Spectral gap of a quantum graph with ten vertices and 18 wires

The wires are AC, AJ, BC, DG of length 1; BD, BJ, CE, DJ, EF of length 2; AB, DF, HI of length 3; AG, EI, FG, FI, GH, HJ of length 4. The Hamiltonian is −d²/dx², with ψ continuous and outgoing slopes that add up to zero at each vertex, so λ₁ = 0. Bound the gap λ₂. Which wire's length matters most?

Bounds are rounded outwards (lower ones down, upper ones up). Percentages and ratios come from the printed bounds.

No single cut disconnects the graph, so rearrangement compares it with a ring of the same length 47: λ₂ ≥ 4π²/2209 ≥ 0.0178.

From above, take ψ linear on each wire, with A = −7, B = −7, C = −5, D = −4, E = 4, F = 4, G = −3, H = 4, I = 12, J = −6.

wire | ℓ | ∫ψ′² | ∫ψ | ∫ψ²
AB | 3 | 0 | −21 | 147
AC | 1 | 4 | −6 | 109/3
AG | 4 | 4 | −20 | 316/3
AJ | 1 | 1 | −13/2 | 127/3
BC | 1 | 4 | −6 | 109/3
BD | 2 | 9/2 | −11 | 62
BJ | 2 | 1/2 | −13 | 254/3
CE | 2 | 81/2 | −1 | 14
DF | 3 | 64/3 | 0 | 16
DG | 1 | 1 | −7/2 | 37/3
DJ | 2 | 2 | −10 | 152/3
EF | 2 | 0 | 8 | 32
EI | 4 | 16 | 32 | 832/3
FG | 4 | 49/4 | 2 | 52/3
FI | 4 | 16 | 32 | 832/3
GH | 4 | 49/4 | 2 | 52/3
HI | 3 | 64/3 | 24 | 208
HJ | 4 | 25 | −4 | 112/3
all | 47 | 557/3 | −2 | 4421/3

With its mean removed, λ₂ ≤ (557/3)/(4421/3 − (−2)²/47) = 26179/207775 ≤ 0.1260.

On all such functions, ∫ψ′² − 0.123∫ψ² has the diagonal (2.214, 2.005, 2.336, 2.005, 0.922, 0.8003, 1.217, 0.3823, 0.3823, 1.881) and the off-diagonals −1.0205 for ℓ = 1, −0.541 for ℓ = 2, −0.3948 for ℓ = 3 and −0.332 for ℓ = 4. Of its pivots 2.21, 1.93, 1.12, 1.75, 0.645, 0.194, −2.51, 0.426, 0.718, 0.095, one is negative, so these functions' gap exceeds 0.123. The rest of a general ψ vanishes at the vertices, adds its energy without a cross term, and costs at least π²/16. By Cauchy–Schwarz, 1/λ₂ ≤ 1/0.123 + 16/π², so λ₂ ≥ 0.1025. Dividing the wires into equal elements, the same two arguments give:

length | nodes | lower | upper | width/upper | time
1 | 39 | 0.1129 | 0.1143 | 1.2% | 2 ms
1/2 | 86 | 0.11315 | 0.11349 | 0.30% | 7 ms
1/4 | 180 | 0.113200 | 0.113282 | 0.072% | 30 ms
1/8 | 368 | 0.113211 | 0.113232 | 0.019% | 0.1 s

On a wire of length ℓ, a solution of energy k² is fixed by its end values, which allows an exact count. The number of levels below k² is Σ⌊kℓ/π⌋ plus the number of negative Gaussian pivots of the vertex matrix with diagonal Σ cot kℓ and off-diagonals −1/sin kℓ.

Here every kℓ is below π, so only the pivots count.

k | pivots, A to J | count
0.33647 | 6.58, 5.78, 3.37, 5.26, 1.93, 0.562, −8.00, 1.22, 2.04, 0.00041 | 1
0.33648 | 6.58, 5.78, 3.37, 5.26, 1.93, 0.562, −8.01, 1.22, 2.04, −0.00053 | 2

The count alone gives 0.1132120 ≤ λ₂ ≤ 0.1132188, and its lower bound is 6.4 times the first one.

Shortening a wire cannot lower λ₂. Here each in turn loses a length of 1/2.

wire | trial ψ at its vertices | new λ₂ ≥ | new λ₂ ≤ | change of midpoint
HJ | 4, −6 | 0.11535 | 0.11536 | +1.9%
CE | −5, 4 | 0.11955 | 0.11956 | +5.6%
DF | −4, 4 | 0.11585 | 0.11586 | +2.3%
EI | 4, 12 | 0.11766 | 0.11767 | +3.9%
FI | 4, 12 | 0.11769 | 0.11770 | +4.0%
HI | 4, 12 | 0.11798 | 0.11799 | +4.2%
FG | 4, −3 | 0.11443 | 0.11444 | +1.1%
GH | −3, 4 | 0.11423 | 0.11424 | +0.90%
AG | −7, −3 | 0.11478 | 0.11479 | +1.4%
BD | −7, −4 | 0.11470 | 0.11471 | +1.3%
AC | −7, −5 | 0.11556 | 0.11557 | +2.1%
BC | −7, −5 | 0.11529 | 0.11530 | +1.8%
DJ | −4, −6 | 0.11444 | 0.11445 | +1.1%
AJ | −7, −6 | 0.11473 | 0.11474 | +1.3%
BJ | −7, −6 | 0.11466 | 0.11467 | +1.3%
DG | −4, −3 | 0.11396 | 0.11397 | +0.66%
AB | −7, −7 | 0.11504 | 0.11505 | +1.6%
EF | 4, 4 | 0.11377 | 0.11378 | +0.49%

Among these, the largest rise is 5.6%, for CE.